A Delsarte–Yudin test of the harmonic frame {0, 1, 3, 7, 12, 13} modulo 18 as a ground state of 1/(r² + 2) on ℂP⁵

N = 18 pure states of a system with 6 levels act as classical particles. Unit vectors x and y have the distance r = √(1 − |⟨x,y⟩|²). The energy E sums 1/(r² + 2) over all 153 pairs, and E₀ is its minimum. The candidate is the states with amplitudes ω^(ja)/√6, where ω = exp(2πi/18), a runs over 0, 1, 3, 7, 12, 13, and j = 0, …, 17.

Bounds are rounded outwards (lower ones down, upper ones up). Unlike other decimals, differences from a bound (also as percentages) use its printed value.

Among the a, the differences 1, 2, …, 9 modulo 18 occur 2, 1, 1, 1, 2, 4, 2, 1, 2 times. So |Σ ω^(ja)|² = 1, 3, 13, 3, 1, 9, 1, 3, 4 for j = 1, …, 9, and dividing by 36 gives the squared overlaps.

With t = |⟨x,y⟩|², a pair has f(t) = 1/(3 − t). The zonal polynomials of ℂP⁵ are P₁ = (6t − 1)/5, P₂ = (28t² − 14t + 1)/15, P₃ = (120t³ − 108t² + 24t − 1)/35, … Decimals are calculated from unrounded values, and then rounded.
t | partners n | f | P₁ | P₂ | P₃
1/36 | 6 | 36/107 | −1/6 | 41/972 | −23/1944
1/12 | 6 | 12/35 | −1/10 | 1/540 | 23/2520
1/9 | 1 | 9/26 | −1/15 | −17/1215 | 121/8505
1/4 | 2 | 4/11 | 1/10 | −1/20 | 1/280
13/36 | 2 | 36/95 | 7/30 | −131/4860 | −1489/68040
So E/N = ½ Σ n f = 2.953578. The candidate's structure factors S_k = 1 + Σ n P_k are S₁ = 0, S₂ = 148/135, S₃ = 1817/1890, so it's a 1-design. Any configuration's S_k are sums of squares, and for h = Σ c_k P_k,
2E/N = 18c₀ − h(1) + Σ n (f − h) + Σ_(k≥1) c_k S_k.
A bound needs h ≤ f and c₁, c₂, … ≥ 0.

With S₁ = 0 the 17 partners have the mean t = 2/17, so Jensen's inequality suggests a tangent there. At t = 2/17, f = 17/49 and f′ = 289/2401, so the tangent is h = 5083/14406 + (1445/14406) P₁. The slack f − h = (289/2401)(t − 2/17)²/(3 − t) is nonnegative on [0, 1). Hence E₀/N ≥ (18c₀ − h(1))/2 = (18 × 5083/14406 − 1088/2401)/2, and
2.94897 ≤ E₀/N ≤ 2.95358.

These bounds differ by 0.00461, which is 8.5% of the 0.0544 saved over random positions. Of the slack, 21.3% comes from t = 1/36, 3.2% from t = 1/12, under 0.1% from t = 1/9, 16.7% from t = 1/4 and 58.8% from t = 13/36. The candidate is not a ground state: numerical descent reaches a verified E/N ≤ 2.94900, which is below the candidate's E/N by 0.00458, or 99% of the gap. So 2.94897 ≤ E₀/N ≤ 2.94900.